The band edge of a layered potential

A particle on the line has H = −d²/dx² + V (ħ²/2m = 1). V is periodic, and each period has layers of widths w = (1, 1/4, 1, 1/2) and heights h = (0, 6, 3, 2). Enclose the bottom E₀ of the spectrum.

Bounds are rounded outwards (lower ones down, upper ones up), the free gap is rounded down, and the rank-one test's sum is rounded up. Percentages come from the rounded numbers as printed.

The bottom belongs to a periodic function, and H ≥ V + W′ − W² for any W. The mean of V is μ = (3/2 + 3 + 1)/(11/4) = 2, an upper bound. With W′ = μ − V, W passes the interfaces at 0, 2, 1, 0, 0 plus a constant, so centring it gives E₀ ≥ 2 − 1² = 1.

On one period −d²/dx² ≥ Δ(1 − |1⟩⟨1|), with Δ ≤ 4π²/(Σw)², the free gap, and |1⟩ the normalized constant. By Cauchy–Schwarz, H ≥ E if E < Δ and Σw/(h + Δ − E) ≤ Σw/Δ. Here 64π²/121 > 26/5 = Δ, and E = 23/16 passes the rank-one test: 80/301 + 20/781 + 80/541 + 40/461 ≤ 0.5261 ≤ 55/104. So E₀ ≥ 23/16 = 1.4375.

For an upper bound let g be periodic with mean zero and g″ = V − μ, so that ∫Vg = −∫g′². At depth t in each layer, the first-order correction is
  g = 45/176 + 15t/22 − t²: ∫g′² = 631/1452, ∫g² = 12901/154880
  g = −1/16 − 29t/22 + 2t²: ∫g′² = 1093/5808, ∫g² = 5889/619520
  g = −47/176 − 7t/22 + t²/2: ∫g′² = 169/1452, ∫g² = 11069/154880
  g = 15t/22 − 15/176: ∫g′² = 225/968, ∫g² = 525/61952
In all ∫g′² = 171/176, ∫g² = 9729/56320 and ∫(V − μ)g² = −201/3520. So 1 + g gives E₀ ≤ 2 + (−171/176 − 201/3520)/(11/4 + 9729/56320) < 1.6481.

So 1.4375 ≤ E₀ ≤ 1.6481, a gap of 59% of the depth below V's mean (0.356). Numerically (uncertified) E₀ ≈ 1.64389. On the same scale the lower bounds 1.0000 and 1.4375 miss it by 181% and 58%, and the upper bounds 2.0000 and 1.6481 by 100% and 1.2%.